Intermediate Hamiltonians for the Deutsch potential

In the continuum in three dimensions, H = −½∇² + V(r) in atomic units, with V(r) = −(1 − e^(−5r))/r. Bound the lowest level E with ℓ = 0 and with ℓ = 1, by splitting off a solvable Coulomb Hamiltonian H₀ and projecting the rest on N functions. Errors, in brackets, are relative to the binding energy.

Bounds are rounded outwards (lower ones down, upper ones up), and the Sturmians' κ and Z in the safe direction. Errors come from the printed numbers.

Write H = H₀ + W with W > 0. By Cauchy–Schwarz, W ≥ Σ|i⟩(B⁻¹)ᵢⱼ⟨j| for any N functions, where Bᵢⱼ = ⟨i|1/W|j⟩. Bazley takes H₀'s lowest eigenstates, so the levels are bounded below by those of an N×N matrix, but capped at the first level of H₀ that is left out. Ritz's upper bound uses ⟨i|W|j⟩ in place of B⁻¹. Integrals and eigenvalues are enclosed in interval arithmetic, and errors are measured from the middle of a validated node count's interval. The tables give that matrix's lowest eigenvalue, the cap, and the resulting bounds.

For ℓ = 0, −0.4376473 < E < −0.4376472, and the next level is between −0.1171 and −0.1170. The base potential −1.05/r leaves W = 0.05/r + e^(−5r)/r. H₀'s levels begin −0.55125, −441/3200 and −49/800, and its first two reduced radial functions are r e^(−21r/20) and (1 − 21r/40)r e^(−21r/40). In the first, ⟨1/W⟩ ≈ 26.6074, whose inverse 0.0375835 replaces ⟨W⟩ = 291081/2016400 ≈ 0.144357. For N = 2, with normalized functions, B ≈ [[26.6074, −11.2542], [−11.2542, 114.091]] and B⁻¹ ≈ [[0.0392199, 0.00386874], [0.00386874, 0.00914655]].
N | matrix's lowest | cap | lower | Ritz | lower, next level
1 | −0.5137 | −441/3200 | −0.514 (17%) | −0.406 (7.2%) | −0.138 (18%)
2 | −0.5121 | −49/800 | −0.513 (17%) | −0.413 (5.6%) | −0.129 (10%)
3 | −0.5116 | −441/12800 | −0.512 (17%) | −0.414 (5.4%) | −0.129 (10%)
4 | −0.5115 | −0.02205 | −0.512 (17%) | −0.414 (5.4%) | −0.129 (10%)
6 | −0.5113 | −9/800 | −0.512 (17%) | −0.415 (5.2%) | −0.128 (9.4%)

The deeper base −6.6/r, tuned for N = 6, has the levels −21.78, −5.445 and −2.42. In its lowest state, ⟨1/W⟩ ≈ 0.0387046, whose inverse 25.8367 replaces ⟨W⟩ = 8370384/207025 ≈ 40.4318. For N = 2, with normalized functions, B ≈ [[0.0387046, −0.0152694], [−0.0152694, 0.161829]] and B⁻¹ ≈ [[26.8357, 2.53208], [2.53208, 6.41828]].
N | matrix's lowest | cap | lower | Ritz | lower, next level
1 | 4.057 | −5.445 | −5.45 (1150%) | 18.7 (4370%) | −5.45 (4560%)
2 | −0.2379 | −2.42 | −2.42 (453%) | 0.040 (109%) | −2.42 (1970%)
3 | −0.4593 | −1.36125 | −1.362 (211%) | −0.403 (7.9%) | −1.37 (1070%)
4 | −0.4657 | −0.8712 | −0.872 (99%) | −0.421 (3.8%) | −0.872 (645%)
6 | −0.4658 | −1089/2450 | −0.466 (6.5%) | −0.421 (3.8%) | −0.445 (280%)
The cap sets the lower bound on E at N = 1, 2, 3 and 4.

Bound Coulomb states are not complete, but the Sturmians Sₙ, which are r e^(−κr) times Laguerre polynomials orthonormal in the weight 1/r, are. With a base −Z/r, they make H₀ + ½κ² diagonal, with entries κ(n + 1) − Z for n = 0, 1, …. Projecting W on Sₙ/r then proves E ≥ −½κ² if that diagonal plus B⁻¹ is positive, and no omitted entry is negative. Any Z ≥ 1 keeps W positive, and Z is taken about as large as the omitted entries allow. The Ritz column uses its own κ, at which −½κ² is its result. For N = 1, κ = 0.9403 and Z = 1.88 give the entries −0.9397 and 0.0006, and B⁻¹ ≈ 0.939786 lifts the first to 0.000086. For N = 2, κ = 0.9368 and Z = 2.8 give the entries −1.8632, −0.9264 and 0.0104. Then B ≈ [[0.53600400, −0.019614905], [−0.019614905, 0.53435025]], and the sum [[0.0049673, 0.068577], [0.068577, 0.94755]] has determinant 4.0×10⁻⁶.
N | κ | Z | lower | Sturmian Ritz | time
1 | 0.9403 | 1.88 | −0.4421 (1.0%) | −0.4294 (1.9%) | 40 ms
2 | 0.9368 | 2.8 | −0.4388 (0.26%) | −0.4345 (0.72%) | 90 ms
3 | 0.936 | 3.7 | −0.43805 (0.092%) | −0.4362 (0.33%) | 0.2 s
4 | 0.93574 | 4.6 | −0.43781 (0.037%) | −0.43700 (0.15%) | 0.3 s
6 | 0.935596 | 6.5 | −0.437670 (0.0052%) | −0.43749 (0.036%) | 0.5 s
From below, one Sturmian beats the best result with six bound states.

For ℓ = 1, −0.12481325 < E < −0.12481324, and the next level is between −0.055492 and −0.055491. With the base −1.05/r, H₀'s levels begin −441/3200, −49/800 and −441/12800, and its first two reduced radial functions are r²e^(−21r/40) and (1 − 7r/40)r²e^(−7r/20). In the first, ⟨1/W⟩ ≈ 95.1982, whose inverse 0.0105044 replaces ⟨W⟩ ≈ 0.0133632. For N = 2, with normalized functions, B ≈ [[95.1982, −33.7273], [−33.7273, 238.082]] and B⁻¹ ≈ [[0.0110595, 0.00156671], [0.00156671, 0.00442218]].
N | matrix's lowest | cap | lower | Ritz | lower, next level
1 | −0.12731 | −49/800 | −0.1274 (2.1%) | −0.12444 (0.30%) | −0.0613 (10%)
2 | −0.12679 | −441/12800 | −0.1268 (1.6%) | −0.12461 (0.16%) | −0.0568 (2.4%)
3 | −0.12663 | −0.02205 | −0.1267 (1.5%) | −0.12464 (0.14%) | −0.0566 (2.0%)
4 | −0.12655 | −49/3200 | −0.1266 (1.4%) | −0.12466 (0.12%) | −0.05645 (1.7%)
6 | −0.12649 | −441/51200 | −0.1265 (1.4%) | −0.12467 (0.11%) | −0.05638 (1.6%)

The deeper base −4/r, tuned for N = 6, has the levels −2, −8/9 and −0.5. In its lowest state, ⟨1/W⟩ ≈ 0.415620, whose inverse 2.40604 replaces ⟨W⟩ = 19939/6561 ≈ 3.03902. For N = 2, with normalized functions, B ≈ [[0.4156201, −0.1479662], [−0.1479662, 1.041404]] and B⁻¹ ≈ [[2.53423, 0.360073], [0.360073, 1.01140]].
N | matrix's lowest | cap | lower | Ritz | lower, next level
1 | 0.4060 | −8/9 | −0.889 (612%) | 1.04 (933%) | −0.889 (1500%)
2 | −0.0864 | −0.5 | −0.500 (301%) | −0.065 (48%) | −0.500 (801%)
3 | −0.12348 | −0.32 | −0.320 (156%) | −0.1215 (2.7%) | −0.320 (477%)
4 | −0.125036 | −2/9 | −0.223 (79%) | −0.12454 (0.22%) | −0.223 (302%)
6 | −0.125045 | −1/8 | −0.12505 (0.19%) | −0.12455 (0.21%) | −0.1250 (125%)
The cap sets the lower bound on E at N = 1, 2, 3 and 4.

With Sturmians, the entries are κ(n + 2) − Z. For N = 1, κ = 0.499665 and Z = 1.49 give the entries −0.49067 and 0.008995, and B⁻¹ ≈ 0.49067095 lifts the first to 9.5×10⁻⁷. For N = 2, κ = 0.499645 and Z = 1.99 give the entries −0.99071, −0.491065 and 0.00858. Then B ≈ [[1.0093738, −0.0012039454], [−0.0012039454, 1.0080878]], and the sum [[4.66×10⁻⁶, 0.00118], [0.00118, 0.501]] has determinant 9.4×10⁻⁷.
N | κ | Z | lower | Sturmian Ritz | time
1 | 0.499665 | 1.49 | −0.124833 (0.016%) | −0.1248075 (0.0046%) | 40 ms
2 | 0.499645 | 1.99 | −0.1248226 (0.0075%) | −0.1248084 (0.0039%) | 0.1 s
3 | 0.499638 | 2.4 | −0.1248191 (0.0047%) | −0.1248091 (0.0033%) | 0.2 s
4 | 0.4996331 | 2.9 | −0.1248167 (0.0028%) | −0.1248097 (0.0028%) | 0.3 s
6 | 0.4996292 | 3.9 | −0.1248147 (0.0012%) | −0.1248108 (0.0020%) | 0.5 s
From below, one Sturmian beats the best result with six bound states.